A strict-correlation bound on the ground state of three electrons hopping on 8 sites in a row

A finite lattice model has three spin-polarized electrons, at most one per site. The sites are at A 0, B 1, C 2, D 3, E 4, F 5, G 6, H 7. The Coulomb pair energy 60/r is rounded to w = 60, 30, 20, 15, 12, 10, 9 at distances r = 1, 2, 3, 4, 5, 6, 7. An attraction −w to each of B, C and H (−90 on the site itself) gives the rounded site energies v = A −99, B −160, C −162, D −105, E −70, F −65, G −87, H −112. With n_i counting the particles on site i, the Hamiltonian is Ĥ = T + Σ v_i n_i + W, where W is the total repulsion and T hops with amplitude −t = −3 along the bonds AB, BC, CD, DE, EF, FG, GH. E₀ is its lowest eigenvalue.

Bounds are rounded outwards (lower ones down, upper ones up). Gaps come from the printed numbers.

The pair energies are
   B  C  D  E  F  G  H
A 60 30 20 15 12 10  9
B    60 30 20 15 12 10
C       60 30 20 15 12
D          60 30 20 15
E             60 30 20
F                60 30
G                   60

Upper bounds. Without hopping, the best configuration (list of occupied sites) is BCH, with repulsion 60 + 10 + 12 = 82 and site energy −434, so E₀ ≤ −352. A trial vector from diagonalizing 56 states gives E₀ ≤ −352.89545, with ⟨n⟩ = A 0.01, B 0.99, C 0.99, D 0.01, E 2×10⁻⁵, F 2×10⁻⁵, G 0.01, H 0.99. Gaps are relative to the 0.89545 that hopping gains.

Lower bounds. For any potential u, Ĥ = (T + Σ (v_i + u_i) n_i) + (W − Σ u_i n_i). The first part describes free fermions, and is at least the sum of its lowest filled levels, which are rounded down here. The second is classical, and is at least its minimum over the 56 configurations.
1. Take u = 0. The filled levels sum to −164.30943 − 157.99629 − 112.35762 = −434.66334. The classical minimum is 44, at ADH (tied with AEH). So E₀ ≥ −390.66334 (gap 4218%).
2. Take u = −v, which leaves bare hopping. The filled levels sum to −5.63816 − 4.59627 − 3.00000 = −13.23443. The classical minimum is 82 − 434 = −352, at BCH. So E₀ ≥ −365.23443 (gap 1378%).
3. Take the mean field of the trial occupations, Σ_{j≠i} w_ij ⟨n_j⟩, rounded and shifted: u = (75, 47, 49, 81, 47, 42, 63, 0). The filled levels sum to −116.09778 − 112.10228 − 110.10459 = −338.30465. The classical minimum is 50 − 219 = −169, at ADG. So E₀ ≥ −507.30465 (gap 17244%).
4. Maximize over u, which is Kohn–Sham theory with the strictly correlated functional, and round: u = (13, 44, 46, 19, 14, 11, 4, 0). The filled levels sum to −119.27109 − 113.33026 − 112.30871 = −344.91006. The classical minimum is 62 − 70 = −8, at ACF (tied with ACG, ACH, BCH, BDH and BEH). So E₀ ≥ −352.91006 (gap 1.6%).

Before u is rounded, mixtures of the free ground states and of the classical minima share one density, A 0.01, B 0.99, C 0.99, D 0.01, E ≈0, F ≈0, G 0.01, H 0.99 (uncertified). The determinant of the filled levels is itself a trial state, with energy at most −352.8. The gap of 0.01461 has two sources: the trial vector lies 0.00216 above step 4's sum of levels and 0.01245 above its classical minimum. Four of the vector's likeliest configurations are
configuration | repulsion W | Σu | W − Σu above its minimum | probability
BCH | 60 + 10 + 12 = 82 | 90 | 0 | 0.971
BDH | 30 + 10 + 15 = 55 | 63 | 0 | 0.0097
BCG | 60 + 12 + 15 = 87 | 94 | 1 | 0.0096
ACH | 30 + 9 + 12 = 51 | 59 | 0 | 0.0096

Changing the hopping, with u optimized anew and each gap relative to that hopping's gain:
t | E₀ ≥, with u = 0 | E₀ ≥, best u | E₀ ≤ | gap
1 | −390.1 | −352.10113 | −352.09994 | 1.2%
3 | −390.7 | −352.91006 | −352.89545 | 1.6%
10 | −397.2 | −361.956 | −361.490 | 4.9%
30 | −446.4 | −422.74 | −418.15 | 6.9%
100 | −730.6 | −714.73 | −705.03 | 2.7%